Critical couplings of the truncated Coulomb potential, from Birman–Schwinger traces

In the continuum in three dimensions, H = −∇² − g v(r) (ħ = 1, mass ½), with v(r) = 1/r for r < 1 and v = 0 beyond. Bound states with ℓ = 3 appear at couplings g₁ < g₂ < …. Bound the first two from the sums Tₙ = Σⱼ gⱼ⁻ⁿ, then repeat for ℓ = 4 and for ℓ = 5.

Bounds are rounded outwards (lower ones down, upper ones up). Percentages come from the printed numbers.

At zero energy the radial function is r³f, with f″ + 8f′/r = −g v f and f(0) = 1. It joins 1/r⁴ at r = 1 when the Jost function D(g) = f(1) + f′(1)/7 vanishes. In f = Σ(−g)ⁿfₙ, with f₀ = 1, the step from v fₙ to fₙ₊₁ turns r^p into r^(p+2)/((p + 2)(p + 9)). With D = Σ(−g)ⁿdₙ, so that dₙ₊₁ = ∫₀¹ r v fₙ dr/7:

v f₀ = 1/r
f₁ = r/8
d₁ = 1/7 ≈ 0.1428571
v f₁ = 1/8
f₂ = r²/144
d₂ = 1/112 ≈ 0.008928571
v f₂ = r/144
f₃ = r³/4320
d₃ = 1/3024 ≈ 0.0003306878
v f₃ = r²/4320
f₄ = r⁴/190080
d₄ = 1/120960 ≈ 8.267196×10⁻⁶
d₅ = 1/6652800, d₆ = 1/479001600

Decimals are shown rounded, and later steps use unrounded values. D is the determinant Π(1 − g/gⱼ) of a positive kernel, so T₁ = d₁, T₂ = d₁T₁ − 2d₂, and so on by Newton's identities:

T₂ = 1/49 − 1/56 = 1/392 ≈ 0.002551020
T₃ = 1/2744 − 1/784 + 1/1008 = 1/12348 ≈ 0.00008098477
T₄ = 1/86436 − 1/43904 + 1/21168 − 1/30240 = 41/13829760 ≈ 2.964621×10⁻⁶
T₅ ≈ 1.145657×10⁻⁷, T₆ ≈ 4.534767×10⁻⁹

Positivity means Tₙ^(−1/n) < g₁ < Tₙ₋₁/Tₙ. By Bonferroni's inequalities, the first zero of D cut off at order n is a lower bound for odd n and an upper one for even n. A validated node count gives 24.681 < g₁ < 24.682, and brackets give each printed bound's relative error, from the middle of that interval.

n | Tₙ^(−1/n) | Tₙ₋₁/Tₙ | zero at order n
1 | 7.0 (72%) | none | 7.0 (72%)
2 | 19.7 (20%) | 56.0 (127%) | none
3 | 23.1 (6.4%) | 31.5 (28%) | 11.9 (52%)
4 | 24.09 (2.4%) | 27.4 (11%) | none
5 | 24.44 (0.98%) | 25.9 (4.9%) | 17.1 (31%)
6 | 24.57 (0.45%) | 25.27 (2.4%) | none

Four traces also define a 2×2 Ritz problem, (T₁ − gT₂)(T₃ − gT₄) = (T₂ − gT₃)², or g² − 216g + 5040 = 0. Its roots G₁ ≈ 26.612 and G₂ ≈ 189.39 give g₁ ≤ 26.7, 1.3 times closer than T₃/T₄, and g₂ ≤ 190. Taking G₂⁻⁴ ≈ 7.77×10⁻¹⁰ out of T₄ raises that trace's bound from 24.0994 to g₁ ≥ 24.1010, which removes 0.27% of its error. Taking G₁⁻³ ≈ 0.000053060 out of T₃ gives g₂ ≥ 32.9, which is 29% below the node count's g₂ ≈ 46.167.

For ℓ = 4, the divisor is (p + 2)(p + 11) and D = f(1) + f′(1)/9:
v f₀ = 1/r
f₁ = r/10
d₁ = 1/9 ≈ 0.1111111
v f₁ = 1/10
f₂ = r²/220
d₂ = 1/180 ≈ 0.005555556
v f₂ = r/220
f₃ = r³/7920
d₃ = 1/5940 ≈ 0.0001683502
v f₃ = r²/7920
f₄ = r⁴/411840
d₄ = 1/285120 ≈ 3.507295×10⁻⁶
T₂ = 1/81 − 1/90 = 1/810 ≈ 0.001234568
T₃ = 1/7290 − 1/1620 + 1/1980 = 1/40095 ≈ 0.00002494077
T₄ = 1/360855 − 1/145800 + 1/53460 − 1/71280 = 17/28868400 ≈ 5.888792×10⁻⁷
Then g² − 330g + 11880 = 0, so 36.1 ≤ g₁ ≤ 41.2 and, from T₃, 45.5 ≤ g₂ ≤ 289.

For ℓ = 5, the divisor is (p + 2)(p + 13) and D = f(1) + f′(1)/11:
v f₀ = 1/r
f₁ = r/12
d₁ = 1/11 ≈ 0.09090909
v f₁ = 1/12
f₂ = r²/312
d₂ = 1/264 ≈ 0.003787879
v f₂ = r/312
f₃ = r³/13104
d₃ = 1/10296 ≈ 0.00009712510
v f₃ = r²/13104
f₄ = r⁴/786240
d₄ = 1/576576 ≈ 1.734377×10⁻⁶
T₂ = 1/121 − 1/132 = 1/1452 ≈ 0.0006887052
T₃ = 1/15972 − 1/2904 + 1/3432 = 1/103818 ≈ 9.632241×10⁻⁶
T₄ = 1/1141998 − 1/383328 + 1/113256 − 1/144144 = 61/383711328 ≈ 1.589737×10⁻⁷
Then g² − 468g + 24024 = 0, so 50.0 ≤ g₁ ≤ 58.7 and, from T₄, 60.4 ≤ g₂ ≤ 410.

In these two cases node counts give g₁ ≈ 37.363 and 52.385, and g₂ ≈ 64.303 and 84.948, so g₂/g₁ goes from 1.87 to 1.72 and 1.62. Bargmann's 1/T₁ now falls short of g₁ by 76% and 79%, and T₂^(−1/2) by 24% and 27%. These intervals don't order the second ℓ = 3 level and the first ℓ = 5 level, which the node count puts at g ≈ 46.167 and 52.385.

Where the rounded working above lands on a short decimal, the bound is taken one unit further out, to allow for the digits not shown.